Blume–Capel model on the pyrochlore lattice, with J₁, J₂, J₃, J₃′, h and D

The infinite pyrochlore lattice has sites (0,0,0), (1,1,0), (1,0,1), (0,1,1), repeated with periods (2,2,0), (2,0,2) and (0,2,2), with metric R² = x² + y² + z². Each site has a spin S = 0 or ±1, and H = Σ J SᵢSⱼ + Σ D Sᵢ² − Σ h Sᵢ, counting each pair once, with couplings labelled by symmetry class.

class | R² | example | pairs per site
1 | 2 | (0,0,0) to (1,1,0) | 3
2 | 6 | (0,0,0) to (2,−1,1) | 6
3 | 8 | (0,0,0) to (−2,2,0), no site at its midpoint | 3
3′ | 8 | (0,0,0) to (2,2,0), a site at its midpoint | 3

Bound the ground-state energy per site, E₀, for (J₁, J₂, J₃, J₃′, h, D) = (5, −1, 1, 1, 15, −2), (10, 2, −3, 4, 40, 31) and (10, 6, 9, 2, 137, 1).

With spatial averages M = ⟨S⟩, Q = ⟨S²⟩ and C = ⟨SᵢSⱼ⟩, the energy per site is E = 3J₁C₁ + 6J₂C₂ + 3J₃C₃ + 3J₃′C₃′ − hM + DQ. An inequality that holds in every state of a small cluster can be averaged over all the cluster's symmetry images. That makes it a linear constraint on these moments in any configuration, periodic or not. Below, a, b, c, … are the values on a cluster's sites, in order, and brackets give the classes of their pairs. Each step adds a constraint that the last optimum violates, and minimizes E again. The steps were picked from a wider search, with the final certificate known.

For (5, −1, 1, 1, 15, −2), E = −15M − 2Q + 15C₁ − 6C₂ + 3C₃ + 3C₃′. Term by term, E ≥ −44 at the moments (M, Q, C₁, C₂, C₃, C₃′) = (1, 1, −1, 1, −1, −1).
On the pair a (0,0,0), b (1,1,0) [in class 1], the integer N = a+b has ⟨N⟩ = 2M and ⟨N²⟩ = 2Q + 2C₁, so N(N−1) ≥ 0 gives L₁ = −M + Q + C₁ ≥ 0. It was −1 at the last optimum; now linear programming gives E ≥ −29 at (1, 1, 0, 1, −1, −1).
On the sites of L₁, −a − b + ab ≥ −1 in all 3² states, so L₂ = 1 − 2M + C₁ ≥ 0. It was −1, but (0, 1, −1, 1, −1, −1) still reaches −29.
On the equilateral triangle a (0,0,0), b (1,1,0), c (1,0,1) [all pairs in class 1], (a+b+c)(a+b+c−1) ≥ 0 gives L₃ = −M + Q + 2C₁ ≥ 0. It was −1; now E ≥ −24 at (1/3, 1, −1/3, 1, −1, −1).
On (0,0,0), (2,2,0) [in class 3′], −a − b + ab ≥ −1 in all 3² states, so L₄ = 1 − 2M + C₃′ ≥ 0. It was −2/3; now E ≥ −22 at (1/3, 1, −1/3, 1, −1, −1/3).
On (0,0,0), (1,1,0), (2,−1,1) [ab in class 1; ac, bc in 2], (a+b−c)(a+b−c−1) ≥ 0 gives L₅ = −M + 3Q + 2C₁ − 4C₂ ≥ 0. It was −2; now E ≥ −19 at (1/3, 1, −1/3, 1/2, −1, −1/3).
On (0,0,0), (−2,2,0), (−2,0,2) [all pairs in class 3], (a+b+c)(a+b+c−1) ≥ 0 gives L₆ = −M + Q + 2C₃ ≥ 0. It was −4/3; now E ≥ −17 at (1/3, 1, −1/3, 1/2, −1/3, −1/3).
On the sites of L₅, ab − ac − bc ≥ −1 in all 3³ states, so L₇ = 1 + C₁ − 2C₂ ≥ 0. It was −1/3; now E ≥ −16 at (1/3, 1, −1/3, 1/3, −1/3, −1/3).
On the regular tetrahedron a (0,0,0), b (2,2,0), c (2,0,2), d (0,2,2) [bc, bd, cd in 3; ab, ac, ad in 3′], N = a+b+c+d has ⟨N⟩ = 4M and ⟨N²⟩ = 4Q + 6C₃ + 6C₃′, so (N−1)(N−2) ≥ 0 gives L₈ = 1 − 6M + 2Q + 3C₃ + 3C₃′ ≥ 0. It was −1; now E ≥ −15 at (1/3, 1, −1/3, 1/3, −1/3, 0).
On the regular tetrahedron a (0,0,0), b (1,1,0), c (1,0,1), d (0,1,1), add these lines, whose means follow the arrows:
  −(a + b + c + d) → −4M
  ab + ac + ad + bc + bd + cd → 6C₁
Over 3⁴ states the least sum is −2, so L₉ = 1 − 2M + 3C₁ ≥ 0. It was −2/3; now E ≥ −25/2 at (1/2, 1, 0, 1/2, −1/4, 1/4).
The certificate is E + 25/2 = (3/4)L₂ + 3L₇ + L₈ + (15/4)L₉ + 4(1 − Q), in which no term is negative. From above, a search of periodic cells suggests S = −1 at (0,0,0), (2,3,1), (3,1,2), (1,2,3); otherwise S = +1, with periods (4,0,0), (0,4,0), (0,0,4) (16-site cell). Per cell SᵢSⱼ sums to 0 over 48, 48 over 96, 0 over 48 and 0 over 48 pairs, and the moments are (1/2, 1, 0, 1/2, 0, 0), so E₀ = −25/2.
Relative to the ordering energy (a uniformly random configuration’s energy minus this one’s), −4/3 + 25/2 = 67/6, the gap went 282%, 148%, 148%, 103%, 85%, 58%, 40%, 31%, 22%, 0, and dropping one constraint reopens it to 4.5% (L₂), 10% (L₇), 9.0% (L₈) or 22% (L₉). The simpler choice of S = −1 where 2x + y ≡ 0, 1 mod 4; otherwise S = +1 (8-site cell) has moments (0, 1, −1/3, 1/3, −1/3, −1/3), so the certificate's nonzero terms are L₂ = 2/3 and L₈ = 1, and it lies (3/4)·(2/3) + 1 = 3/2 above the lower bound.

For (10, 2, −3, 4, 40, 31), E = −40M + 31Q + 30C₁ + 12C₂ − 9C₃ + 12C₃′. With L₁ to L₉, E ≥ −33 at (0, 0, 0, −1, 1, −1).
On the sites of L₄, (a+b)(a+b−1) ≥ 0 gives L₁₀ = −M + Q + C₃′ ≥ 0. It was −1; now E ≥ −51/2 at (1/2, 1/2, 0, −1, 1, 0).
On the octahedron a (2,1,−1), b (1,2,−1), c (0,0,0), d (2,2,0), e (1,0,1), f (0,1,1) [ab, ad, bd, ce, cf, ef in 1; ac, ae, bc, bf, de, df in 2; af, be, cd in 3′], N = a+b+c+d+e+f has ⟨N⟩ = 6M and ⟨N²⟩ = 6Q + 12C₁ + 12C₂ + 6C₃′, so (N−1)(N−2) ≥ 0 gives L₁₁ = 1 − 9M + 3Q + 6C₁ + 6C₂ + 3C₃′ ≥ 0. It was −8; now E ≥ −11 at (0, 0, 0, −1/6, 1, 0).
On (0,0,0), (−2,2,0) [in class 3], (a−b)(a−b−1) ≥ 0 gives L₁₂ = Q − C₃ ≥ 0. It was −1; now E ≥ −25/6 at (7/12, 5/12, 1/6, 1/4, 5/12, 1/6).
On (0,0,0), (a)(a−1) ≥ 0 gives L₁₃ = −M + Q ≥ 0. It was −1/6; now E ≥ −4 at (11/21, 11/21, 1/21, 2/7, 11/21, 1/21).
On (2,−2,0), (0,0,0), (1,0,1) [bc in 1; ac in 2; ab in 3], (b+c−a)(b+c−a−1) ≥ 0 gives L₁₄ = −M + 3Q + 2C₁ − 2C₂ − 2C₃ ≥ 0. It was −10/21; now E ≥ −3 at (1/6, 1/6, 0, 0, 1/6, 0).
On a (2,1,−1), b (1,2,−1), c (0,0,0), d (1,1,0), e (2,2,0), f (1,0,1), g (0,1,1) [ab, ad, ae, bd, be, cd, cf, cg, de, df, dg, fg in 1; ac, af, bc, bg, ef, eg in 2; ag, bf, ce in 3′], N = a+b+c+d+e+f+g has ⟨N⟩ = 7M and ⟨N²⟩ = 7Q + 24C₁ + 12C₂ + 6C₃′, so (N−1)(N−2) ≥ 0 gives L₁₅ = 2 − 21M + 7Q + 24C₁ + 12C₂ + 6C₃′ ≥ 0. It was −1/3; now E ≥ −11/4 at (1/4, 1/4, 1/24, 1/24, 1/4, 0).
The certificate is E + 11/4 = (15/4)L₁₀ + (5/4)L₁₁ + (9/2)L₁₂ + 7L₁₃ + (9/4)L₁₄ + (3/4)L₁₅. Take S = +1 at (1,1,0), (0,1,1), (2,3,1), (1,3,2); otherwise S = 0, with periods (2,0,2), (2,4,−2), (−2,4,2) (16-site cell). Per cell SᵢSⱼ sums to 2 over 48, 4 over 96, 12 over 48 and 0 over 48 pairs, which matches the optimum, so E₀ = −11/4.
Relative to the ordering energy, 62/3 + 11/4 = 281/12, the gap went 129%, 97%, 35%, 6.0%, 5.3%, 1.1%, 0, and dropping one constraint reopens it to 5.3% (L₁₀), 1.8% (L₁₁), 3.2% (L₁₂), 2.1% (L₁₃), 3.6% (L₁₄) or 1.1% (L₁₅). For general couplings the multipliers are (3J₁ + 6J₂ + 18J₃ + 24J₃′ − 6h + 6D)/8 on L₁₀, (6h − 7J₁ − 14J₂ − 18J₃ − 6D)/8 on L₁₁, (3J₁ + 30J₂ + 6J₃ − 6h + 6D)/4 on L₁₂, (6J₂ + 9J₃ − 6J₃′ − h + 3D)/2 on L₁₃, (6h − 3J₁ − 30J₂ − 18J₃ − 6D)/8 on L₁₄ and (3J₁ + 6J₂ + 6J₃ − 2h + 2D)/8 on L₁₅. Varying J₃′ alone, the proof holds for 11/4 ≤ J₃′ ≤ 19/3.

For (10, 6, 9, 2, 137, 1), E = −137M + Q + 30C₁ + 36C₂ + 27C₃ + 6C₃′. With L₁ to L₁₅, E ≥ −124 at (1, 1, 1, −2/3, 0, 1).
On (0,0,0), (2,−1,1) [in class 2], −a − b + ab ≥ −1 in all 3² states, so L₁₆ = 1 − 2M + C₂ ≥ 0. It was −5/3; now E ≥ −291/4 at (1/2, 1, 0, 0, −1/4, 1/4).
On the sites of L₁₂, −a − b + ab ≥ −1 in all 3² states, so L₁₇ = 1 − 2M + C₃ ≥ 0. It was −1/4; now E ≥ −1387/21 at (11/21, 1, 1/21, 1/21, 1/21, 1/21).
On the regular hexagon a (1,1,0), b (2,2,0), c (1,0,1), d (3,2,1), e (2,0,2), f (3,1,2), add:
  −3(a + b + c + d + e + f) → −18M
  ab + ac + bd + ce + df + ef → 6C₁
  ad + ae + bc + bf + cf + de → 6C₂
  af + be + cd → 3C₃
Over 3⁶ states the least sum is −7, so L₁₈ = 7 − 18M + 6C₁ + 6C₂ + 3C₃ ≥ 0. It was −12/7; now E ≥ −231/4 at (5/8, 5/8, 1/3, 1/4, 1/4, 1/4).
On a (0,0,0), b (1,1,0), c (2,2,0), d (1,0,1), e (2,0,2), f (0,2,2), add:
  −3(a + b + c + d + e + f) → −18M
  ab + ad + bc + bd + de → 5C₁
  be + bf + cd + df → 4C₂
  ce + cf + ef → 3C₃
  ac + ae + af → 3C₃′
Over 3⁶ states the least sum is −7, so L₁₉ = 7 − 18M + 5C₁ + 4C₂ + 3C₃ + 3C₃′ ≥ 0. It was −1/12; now E ≥ −173/3 at (2/3, 2/3, 1/3, 1/3, 1/3, 1/3).
On a (0,0,0), b (1,1,0), c (2,2,0), d (1,0,1), e (0,1,1), f (2,0,2), g (0,2,2) [ab, ad, ae, bc, bd, be, de, df, eg in 1; bf, bg, cd, ce, dg, ef in 2; cf, cg, fg in 3; ac, af, ag in 3′], N = a+b+c+d+e+f+g has ⟨N⟩ = 7M and ⟨N²⟩ = 7Q + 18C₁ + 12C₂ + 6C₃ + 6C₃′, so (N−4)(N−5) ≥ 0 gives L₂₀ = 20 − 63M + 7Q + 18C₁ + 12C₂ + 6C₃ + 6C₃′ ≥ 0. It was −10/3; now E ≥ −3259/57 at (35/57, 1, 1/3, 13/57, 13/57, 5/19).
The certificate is E + 3259/57 = (164/19)L₁₆ + (221/19)L₁₇ + (178/57)L₁₈ + (32/19)L₁₉ + (3/19)L₂₀ + (2/19)(1 − Q). Take S = −1 at (0,0,0), (−1,3,0), (3,3,0), (0,4,0), (0,−3,1), (−1,−2,1), (−3,0,1), (0,1,1), (3,1,2), (3,0,3), (0,3,3), (0,0,4); otherwise S = +1, with periods (6,0,−2), (2,0,6), (4,6,2) (60-site cell). Per cell SᵢSⱼ sums to 52 over 180, 88 over 360, 36 over 180 and 68 over 180 pairs, and the moments are (3/5, 1, 13/45, 11/45, 1/5, 17/45), so −3259/57 ≤ E₀ ≤ −841/15. The gap, (164/19)·(2/45) + (32/19)·(16/45) + (3/19)·(4/5) = 316/285, comes from L₁₆ = 2/45, L₁₉ = 16/45 and L₂₀ = 4/5. The search did not close it.
Relative to the ordering energy, 2/3 + 841/15 = 851/15, the gap went 120%, 29%, 18%, 3.0%, 2.8%, 2.0%, and dropping one constraint widens it to 10% (L₁₆), 16% (L₁₇), 15% (L₁₈), 2.7% (L₁₉) or 2.8% (L₂₀). The simpler choice of S = −1 at (0,3,−1), (3,−1,0), (0,0,0), (3,2,1), (1,4,1), (0,2,2), (0,−1,3); otherwise S = +1, with periods (2,−4,2), (4,4,0), (0,4,4) (32-site cell) has moments (9/16, 1, 5/24, 1/4, 1/8, 3/8), so the certificate's nonzero terms are L₁₆ = 1/8, L₁₉ = 5/12 and L₂₀ = 21/16, and it lies (164/19)·(1/8) + (32/19)·(5/12) + (3/19)·(21/16) = 1813/912 above the lower bound.

The searches whose results were kept took 2 s.